A particle in a polyomino of 16 squares

· A B · ·
· C D E ·
F G H I J
K L M N ·
· O P · ·

A to P are unit squares. Bound the lowest eigenvalue λ of the continuum −∇² in the lettered region, with ψ = 0 on its walls. How is the kinetic energy shared between the directions?

Bounds, including the ranges in percent, are rounded outwards (lower ones down, upper ones up). Gaps and those ranges come from the printed bounds.

Enlarging the region lowers λ, so the enclosing 5×5 box gives λ ≥ π²(1/25 + 1/25) ≥ 0.7895. Rounding it into a disc of the same area 16 also lowers it (Faber–Krahn), so λ ≥ 2.4048²π/16 ≥ 1.135. Along a wall-to-wall chord of length ℓ, the kinetic energy is at least π²/ℓ² per unit probability. Summed over the axis-parallel chords through a point, 1/ℓ² is 1/25 + 1/25 = 2/25 in G and H; 1/25 + 1/16 = 41/400 in L and M; 1/25 + 1/9 = 34/225 in C, D and I; 1/16 + 1/9 = 25/144 in N; 1/9 + 1/9 = 2/9 in E; 1/25 + 1/4 = 29/100 in A, B, F, O and P; and no less in J and K. So λ ≥ 2π²/25 ≥ 0.7895.

The inscribed 3×3 rectangle CDEGHILMN gives λ ≤ 2π²/9 ≤ 2.194. A better trial state mixes the normalized ground states of three rectangles, each extended by zero: u₁ on CDEGHILMN (3×3, level 2.194), u₂ on ABCDGHLMOP (2×5, level 2.863) and u₃ on FGHIKLMN (4×2, level 3.085). Where they overlap, (∫uᵢuⱼ, ∫∇uᵢ·∇uⱼ) is (0.733, 1.10) for u₁u₂; (0.722, 1.24) for u₁u₃; (0.626, 0.634) for u₂u₃. These are rounded to the safe side, and ψ = 5u₁ + 3u₂ + 2u₃ has ∫ψ² ≥ 81.942 and ∫|∇ψ|² ≤ 158.365, so λ ≤ 1.933.

Hersch's method gives each shared edge its own number p, and adds p∫ψ² over that edge to the energy on one side and −p∫ψ² on the other, which changes nothing in total. Each square then separates into intervals with these Robin coefficients at their ends (∞ at walls), and λ is at least the lowest square's level. The table gives each interval's two coefficients and its ground state, with rounded constants and coordinates measured within the square, and adds up the exact levels, each rounded down.

square | x ends: ground state | y ends: ground state | level ≥
A | (∞, −0.5): sin(1.17x) | (−0.99, ∞): sin(0.173(1−y)) | 1.358 + 0.029 = 1.387
B | (0.5, ∞): sin(1.84(1−x)) | (−1.59, ∞): sinh(1.41(1−y)) | 3.373 − 1.993 = 1.380
C | (∞, −0.3): sin(1.35x) | (−0.74, 0.99): sinh(0.668(1−y) + 0.82) | 1.829 − 0.447 = 1.382
D | (0.3, 0.89): cos(1.01x − 0.29) | (−0.42, 1.59): sin(0.599(1−y) + 0.36) | 1.021 + 0.358 = 1.379
E | (−0.89, ∞): sin(0.568(1−x)) | (−0.62, ∞): sin(1.03(1−y)) | 0.322 + 1.057 = 1.379
F | (∞, −1.4): sinh(1.14x) | (0.12, ∞): sin(1.64(1−y)) | −1.301 + 2.701 = 1.400
G | (1.4, −0.22): sin(0.786x + 0.51) | (0.15, 0.74): cos(0.873y − 0.17) | 0.618 + 0.762 = 1.380
H | (0.22, 0.6): cos(0.860x − 0.25) | (0.27, 0.42): cos(0.805y − 0.32) | 0.739 + 0.647 = 1.386
I | (−0.6, 2.93): sin(0.565(1−x) + 0.19) | (0.55, 0.62): cos(1.03y − 0.49) | 0.318 + 1.063 = 1.381
J | (−2.93, ∞): sinh(2.91(1−x)) | (∞, ∞): sin(πy) | −8.485 + 9.869 = 1.384
K | (∞, −1.26): sinh(0.907x) | (∞, −0.12): sin(1.49y) | −0.822 + 2.221 = 1.399
L | (1.26, −0.12): cos(0.841x − 0.98) | (1.29, −0.15): sin(0.823y + 0.57) | 0.706 + 0.676 = 1.382
M | (0.12, 0.95): cos(0.927x − 0.13) | (1.37, −0.27): sin(0.727y + 0.49) | 0.858 + 0.528 = 1.386
N | (−0.95, ∞): sin(0.385(1−x)) | (∞, −0.55): sin(1.11y) | 0.148 + 1.234 = 1.382
O | (∞, −0.07): sin(1.52x) | (∞, −1.29): sinh(0.960y) | 2.325 − 0.923 = 1.402
P | (0.07, ∞): sin(1.61(1−x)) | (∞, −1.37): sinh(1.09y) | 2.605 − 1.196 = 1.409

Hence λ ≥ 1.379, set by D and E. Subdividing tightens this. Each row below uses the optimal p on its grid for the lower bound, and Rayleigh–Ritz with piecewise biquadratic functions for the upper one. Graded parts grow as 1:3:5:… from both ends.

parts per side | numbers p | functions | lower | upper | gap/upper | time
1 | 22 | 45 | 1.385 | 1.524 | 9.1% | 10 ms
2 equal | 108 | 217 | 1.434 | 1.510 | 5.0% | 30 ms
4 equal | 472 | 945 | 1.467 | 1.503 | 2.4% | 70 ms
8 equal | 1968 | 3937 | 1.484 | 1.501 | 1.1% | 0.3 s
8 graded | 1968 | 3937 | 1.4911 | 1.4992 | 0.54% | 0.3 s
16 graded | 8032 | 16065 | 1.4965 | 1.4989 | 0.16% | 1.2 s

The certificate's 1.379 closes 67% of the gap between Faber–Krahn's 1.135 and the upper bound 1.4989.

Let T be the ground state's kinetic energy along the x axis. Multiplying that term by t is the same as dividing lengths along the axis by √t, and the new level is at most 1.4989 + (t − 1)T.

t | lower | upper | hence
0.25 | 0.7757 | 0.7773 | T ≤ 0.965
0.64 | 1.1804 | 1.1834 | T ≤ 0.885
0.81 | 1.3335 | 1.3370 | T ≤ 0.871
1.21 | 1.6646 | 1.6691 | T ≥ 0.789
1.44 | 1.8421 | 1.8471 | T ≥ 0.780
4 | 3.5344 | 3.5433 | T ≥ 0.678

With 1.4965 ≤ λ ≤ 1.4989, T is 52% to 59% of λ along x (the best trial state has 55.4%).